An exciton in a spherical nanocrystal

An electron (1) and a hole (2) have the mass ratio m₂/m₁ = 3. In excitonic units, without image forces, H = −0.375∇₁² − 0.125∇₂² − 1/r₁₂, in the continuum ball r < 1, with ψ = 0 at its wall. Enclose E, the lowest L = 0 level.

Bounds are rounded outwards (lower ones, floors and orbital energies down, and upper ones and Ritz values up). Gaps and differences come from the printed numbers.

With T₁ and T₂ the kinetic terms, 0.4T₁ + 0.02T₂ − 1/r₁₂ is hydrogen-like with 1/μ = 0.305, so it's at least −μ/2 ≥ −1.64. The rest, with 0.6T₁ and 0.98T₂, has independent particles. Their orbitals, bounded by local energies and named as in hydrogen, put floors under the first levels. The last column is an estimate from above, from the largest basis below.
level | orbitals | their energies | floor | Ritz value
1 | 1s 1s | 2.22, 1.20 | 1.78 | 2.98
2 | 2p 2p | 4.54, 2.47 | 5.37 | 6.74
3 | 1s 2s | 2.22, 4.83 | 5.41 | 8.14
4 | 2s 1s | 8.88, 1.20 | 8.44 | 12.75
5 | 3d 3d | 7.47, 4.06 | 9.89 | 13.26
Given a floor ρ under level 2, Temple's inequality is E ≥ ⟨H⟩ − variance/(ρ − ⟨H⟩) for ⟨H⟩ < ρ. Lehmann's method optimizes it, and can use any later floor that exceeds the previous level's Ritz value, as at levels 2 and 4.

Let x₁, x₂ and x₁₂ be the distances in units of the radius. Trial functions are (1 − x₁)(1 − x₂) times a polynomial Q in them.
Q = 1 has, in the unit ball, ⟨−½∇₁²⟩ = 5, ⟨−½∇₂²⟩ = 5 and ⟨1/x₁₂⟩ = 25/14. In H these count 0.75, 0.25 and −1 times. So ⟨H⟩ ≈ 3.750 + 1.250 − 1.786, and E ≤ 3.22. With variance 4.872, Temple subtracts 4.872/2.156: E ≥ 0.95, which is weaker than level 1's floor.
Q = 4 + x₁ − 2x₁₂ has ⟨−½∇₁²⟩ = 34683/6821, ⟨−½∇₂²⟩ = 70587/13642 and ⟨1/x₁₂⟩ = 56669/27284. So ⟨H⟩ ≈ 3.814 + 1.294 − 2.077, and E ≤ 3.04. With variance 2.095, Temple subtracts 2.095/2.339: E ≥ 2.13.
Q = −16 − 17x₁ − 12x₂ + 18x₁₂ + 9x₁² + 6x₁x₂ + 13x₂² + 3x₁x₁₂ − 4x₂x₁₂ − 6x₁₂² has ⟨−½∇₁²⟩ ≈ 5.09747, ⟨−½∇₂²⟩ ≈ 5.20715 and ⟨1/x₁₂⟩ ≈ 2.14674. So ⟨H⟩ ≈ 3.823 + 1.302 − 2.147, and E ≤ 2.98. With variance 0.1542, Temple subtracts 0.1542/2.392: E ≥ 2.91.

All Q up to a given degree, with gaps relative to ⟨1/r₁₂⟩ ≈ 2.16:
degree | functions | level whose floor is used | Lehmann lower | Ritz upper | relative gap | seconds, given the integrals
0 | 1 | 2 | 0.9 | 3.22 | 1.1 | 0.008
1 | 4 | 2 | 2.44 | 3.026 | 0.27 | 0.006
2 | 10 | 2 | 2.938 | 2.9778 | 0.018 | 0.01
3 | 20 | 4 | 2.9720 | 2.97516 | 0.0015 | 0.01
4 | 35 | 4 | 2.97462 | 2.974927 | 1.4e-4 | 0.01
5 | 56 | 4 | 2.974851 | 2.9749106 | 2.8e-5 | 0.01
7 | 120 | 4 | 2.9749010 | 2.9749083 | 3.4e-6 | 0.02
9 | 220 | 4 | 2.9749068 | 2.9749082 | 6.5e-7 | 0.05
The first of these printed bounds to beat the floor 1.78 is at degree 1.

At degree 5, keeping only some powers of x₁₂, with the best Ritz value standing for E:
powers | functions | Lehmann | Ritz | E − Lehmann | Ritz − E
0 only | 21 | 2.42 | 3.10 | 0.55 | 0.13
0, 2, 4 | 34 | 2.49 | 2.997 | 0.48 | 0.022
0, 1 | 36 | 2.86 | 2.9833 | 0.11 | 0.0084

The best function's kinetic energies are 3.827 and 1.307 (uncertified). First-order theory gives π²/2 − 1.78607 ≈ 3.149, which misses a correlation energy of 0.17. As the radius varies:
radius | lower | upper
0.6 | 10.5672 | 10.5673
0.8 | 5.3093 | 5.3094
1 | 2.9749 | 2.9750
1.2 | 1.7595 | 1.7596